Quantum Max Cut on a graph with 10 vertices and 16 edges

On 10 qubits, hᵢⱼ = (1 − SWAPᵢⱼ)/2 projects on a singlet. Bound the top eigenvalue λ of Σ hᵢⱼ over the 16 edges 1–2, 1–5, 1–7, 2–3, 2–4, 3–4, 3–5, 4–5, 5–6, 6–7, 6–9, 7–8, 7–10, 8–9, 8–10, 9–10.

Bounds are rounded outwards (lower ones down, upper ones up). Percentages come from the printed bounds, and the share of λ that the matching achieves is rounded down.

Any state's score bounds λ from below. A maximum cut, {1,3,4,6,8,10} | {2,5,7,9}, misses 3–4, 8–10, and scores 14/2 as a product state. Singlets on the matching 1–7, 2–4, 3–5, 6–9, 8–10 leave 1/4 on the other edges, and score 5 + 11/4 = 7.75.

From above, a star of d edges has Σh ≤ (d+1)/2, so the positive parts of 2⟨h⟩ − 1 form a fractional matching. Its dual, yᵢ + yⱼ ≥ 1 with y = 1/2 on every vertex, gives λ ≤ (16 + 5)/2 = 10.5.

Squares of Hermitian operators are nonnegative, and expand by h² = h and {hᵢⱼ, hᵢₖ} = (hᵢⱼ + hᵢₖ − hⱼₖ)/2. Images are under the 8 symmetries generated by (8 10), (3 4) and (1 6)(2 9)(3 8)(4 10)(5 7).
  (2 − (h₁,₂ + h₁,₅ + h₁,₇))² = 4 − 2(h₁,₂ + h₁,₅ + h₁,₇) − 0.5(h₂,₅ + h₂,₇ + h₅,₇), weight 33, 2 images
  (2 − (h₁,₂ + h₂,₃ + h₂,₄))² = 4 − 2(h₁,₂ + h₂,₃ + h₂,₄) − 0.5(h₁,₃ + h₁,₄ + h₃,₄), weight 60, 2 images
  (5 − 2(h₁,₅ + h₃,₅ + h₄,₅ + h₅,₆))² = 25 − 10(h₁,₅ + h₃,₅ + h₄,₅ + h₅,₆) − 2(h₁,₃ + h₁,₄ + h₁,₆ + h₃,₄ + h₃,₆ + h₄,₆), weight 12, 2 images
  (3 − 2(h₂,₃ + h₂,₄ + h₃,₄))² = 9 − 6(h₂,₃ + h₂,₄ + h₃,₄), weight 11, 2 images
  (3 − 2(h₃,₄ + h₃,₅ + h₄,₅))² = 9 − 6(h₃,₄ + h₃,₅ + h₄,₅), weight 11, 2 images
The weighted sum is ≥ 0, with constant 2×33×4 + 2×60×4 + 2×12×25 + 2×11×9 + 2×11×9 = 1740. Dropping non-edges, each coefficient of −h should reach 186:
  1–2, 6–9: 33×2 + 60×2 = 186
  1–5, 6–7: 33×2 + 12×10 = 186
  1–7, 5–6: 33×2 + 12×10 = 186
  2–3, 2–4, 8–9, 9–10: 60×2 + 11×6 = 186
  3–4, 8–10: 60×0.5 + 12×2 + 2×11×6 = 186
  3–5, 4–5, 7–8, 7–10: 12×10 + 11×6 = 186
So λ ≤ 1740/186 < 9.3549.

Diagonalization certifies 8.83984 ≤ λ ≤ 8.83985. Measured from the lower end, the stars are 19% off and these squares 5.8%. At level k of a hierarchy, a semidefinite program finds the best sum of squares of degree-k polynomials in Paulis or swaps:
  Pauli level 1 (17 moments): λ ≤ 13.0001, 47% off
  swap level 1 (175 moments): λ ≤ 8.9379, 1.1% off
  Pauli level 2 (175 moments, 0.1 s): λ ≤ 8.8817, 0.47% off
  swap level 1 plus products of two edges (513 moments, 0.9 s): λ ≤ 8.83997, 0.0015% off

Uncertified ⟨h⟩ at swap level 1 (in brackets, the top eigenstate), for one edge of each symmetry class: 0.68 (0.62) on 1–2, 0.60 (0.62) on 1–5, 0.59 (0.55) on 1–7, 0.62 (0.68) on 2–3, 0.14 (0.00) on 3–4, 0.60 (0.64) on 3–5.

Total spin 5 scores 0. For each lower total spin S, the top eigenvalue, and its bound from swap level 1 with ⟨hS²⟩ = S(S+1)⟨h⟩ imposed:
  S = 4, irrep [9,1], dimension 10 − 1 = 9: x/2 ≈ 3.107, where x³ − 12x² + 44x − 50 = 0; bound 3.111
  S = 3, irrep [8,2], dimension 45 − 10 = 35: 5.631; bound 5.803
  S = 2, irrep [7,3], dimension 120 − 45 = 75: 7.457; bound 7.695
  S = 1, irrep [6,4], dimension 210 − 120 = 90: 8.840; bound 8.900
  S = 0, irrep [5,5], dimension 252 − 210 = 42: 8.586; bound 8.763
Only S = 1 has a bound reaching λ.

By the printed squares alone, the matching achieves 7.75/9.3549 ≥ 82.8% of λ.